Confining the equilibrium size of ¹A₁ in two electrons on four charges 1/3 (pair of crossed bonds R apart)

Two electrons move in the continuum around fixed point charges: the bonds X(1)–X(2) and X(3)–X(4) have length R and are perpendicular to each other and to the line between their midpoints, which are R apart. In atomic units Ĥ = h₁ + h₂ + 1/r₁₂ + C/R, with h = −∇²/2 − (1/3)/r_X(1) − (1/3)/r_X(2) − (1/3)/r_X(3) − (1/3)/r_X(4). Here C/R is the centres' exact repulsion, so C is 2·(1/9)/1 + 4·(1/9)/1.225 ≈ 0.585. The point group is D2d, with X(1) at (0.35, −0.35, −0.50)R, X(2) at (−0.35, 0.35, −0.50)R, X(3) at (0.35, 0.35, 0.50)R and X(4) at (−0.35, −0.35, 0.50)R. E(R) is the lowest level in ¹A₁ (totally symmetric). Where is its minimum, with the shape held fixed?

Bounds are rounded outwards (lower ones down, upper ones up), C is rounded down in the bound for small R, and each chord's constant term comes from its rounded slope. Gaps and percentages come from the printed numbers, and the gaps are rounded up.

At each size, h is replaced by certified lower bounds on its levels, and 1/r₁₂ by the smaller (Q r₁₂ Q)⁻¹ on a set Q of orbital pairs. That is Bazley's lower bound on E, and it also gives a ρ below the next level. A normalized ψ of K correlated Gaussians gives the upper bound λ, with residual r = (Ĥ − λ)ψ. For a shift c that makes Ĥ + c positive, (Ĥ − E)(Ĥ − ρ)/(Ĥ + c) ≥ 0. This weighted form of Temple's inequality puts E within the gap μ(ρ + c)/(ρ − λ) of λ, for a certified μ ≥ ⟨r|(Ĥ + c)⁻¹|r⟩, rounded up far enough to cover the rounding of λ. An uncertified scan with a small basis locates the well and guides the choice of sizes. At R = 1.94, where ρ = −0.223 and c = 1.099:

K | λ | weighted gap
8 | −0.3016 | 0.000981·0.876/0.0786 ≤ 0.0110
16 | −0.30193 | 0.000142·0.876/0.07893 ≤ 0.00158
32 | −0.301984 | 1.38×10⁻⁵·0.876/0.078984 ≤ 0.000154
64 | −0.3019883 | 1.80×10⁻⁶·0.876/0.0789883 ≤ 0.0000200
128 | −0.30198893 | 1.94×10⁻⁷·0.876/0.07898893 ≤ 0.00000216

The well's lowest upper bound is U = −0.30198893, at R = 1.94. Other sizes, each with its own c, can do with fewer Gaussians where they lie well above that:

R | Bazley | ρ | K | λ | weighted gap | best lower bound L | seconds
0.7 | −0.0641 | 0.071 | 8 | −0.0524 | 0.00151·1.766/0.1234 ≤ 0.0217 | −0.0641 | 20
1.4 | −0.2921 | −0.189 | 16 | −0.28389 | 0.000121·1.244/0.09489 ≤ 0.00159 | −0.28548 | 19
1.79 | −0.3077 | −0.218 | 64 | −0.3010010 | 1.05×10⁻⁶·1.066/0.0830010 ≤ 0.0000135 | −0.3010145 | 36
1.905 | −0.3087 | −0.222 | 128 | −0.30193382 | 1.63×10⁻⁷·1.041/0.07993382 ≤ 0.00000213 | −0.30193595 | 88
1.932 | −0.3086 | −0.223 | 128 | −0.30198470 | 1.82×10⁻⁷·0.875/0.07898470 ≤ 0.00000202 | −0.30198672 | 92
1.94 | −0.3086 | −0.223 | 128 | −0.30198893 | 1.94×10⁻⁷·0.876/0.07898893 ≤ 0.00000216 | −0.30199109 | 91
1.954 | −0.3085 | −0.223 | 128 | −0.30198490 | 1.64×10⁻⁷·0.878/0.07898490 ≤ 0.00000183 | −0.30198673 | 90
1.98 | −0.3083 | −0.224 | 128 | −0.30194014 | 1.94×10⁻⁷·0.861/0.07794014 ≤ 0.00000215 | −0.30194229 | 83
2.1 | −0.3069 | −0.227 | 64 | −0.3011803 | 1.35×10⁻⁶·0.835/0.0741803 ≤ 0.0000152 | −0.3011955 | 36
2.7 | −0.2932 | −0.227 | 16 | −0.28941 | 0.000120·0.697/0.06241 ≤ 0.00135 | −0.29076 | 18
5.5 | −0.2216 | −0.189 | 8 | −0.2205 | 0.000888·0.375/0.0315 ≤ 0.0106 | −0.2216 | 15
12 | −0.1533 | −0.135 | 8 | −0.15246 | 0.000568·0.327/0.01746 ≤ 0.01064 | −0.1533 | 14

Scaling lengths by R turns R²Ĥ into a kinetic energy plus R times a fixed potential, so R²E is concave and lies above its chords. Between sizes a and b, R²(E − U) is therefore at least its own chord less |U|(R − a)(b − R). Give each size with L > U the reach w = R√((L − U)/|U|), rounded down. By Cauchy–Schwarz, E stays above U between two sizes whose reaches add up to more than the step between them:

R | L − U | w | w + next w, against the step
0.7 | 0.23788893 | 0.621 | 0.948 > 0.7
1.4 | 0.01650893 | 0.327 | 0.428 > 0.39
1.79 | 0.00097443 | 0.101 | 0.1262 > 0.115
1.905 | 0.00005298 | 0.0252 | 0.03042 > 0.027
1.932 | 0.00000221 | 0.00522 | —
1.94 | −0.00000216 | no reach | —
1.954 | 0.00000220 | 0.00527 | 0.02987 > 0.026
1.98 | 0.00004664 | 0.0246 | 0.1316 > 0.12
2.1 | 0.00079343 | 0.107 | 0.627 > 0.6
2.7 | 0.01122893 | 0.52 | 3.35 > 2.8
5.5 | 0.08038893 | 2.83 | 11.25 > 6.5
12 | 0.14868893 | 8.42 | —

For small R, uniting the centres and dropping the electrons' repulsion (1s², charge 4/3) gives E ≥ −16/9 + 0.5851/R, which is at least 0.17 up to R = 0.3. Its reach there is 0.375, and 0.996 > 0.4 joins it to R = 0.7. For large R, the lowest level of h is above −0.1412 at R = 12 and never falls on stretching (Lieb and Simon), so from there on E ≥ −0.2824 > U. Over all R, then, E is lowest between R = 1.932 and 1.954 (±0.57%). The chords there, rounded down to R²E ≥ 1.13584232 − 1.17134845R and 1.14246895 − 1.17476424R, keep E above −0.3019912 and −0.3019932, so that minimum is in [−0.3019932, −0.30198893]. The minimum is between 0.19087781 and 0.1908821 below separated centres with one 1s electron on a charge 1/3 and one 1s electron on another charge 1/3 (−1/18 − 1/18 = −1/9), a depth known to ±0.0011%. Other ways of breaking up, or of changing shape, may lie lower. Bazley's bounds alone first exceed U at R = 1.4 and 2.7, going outwards.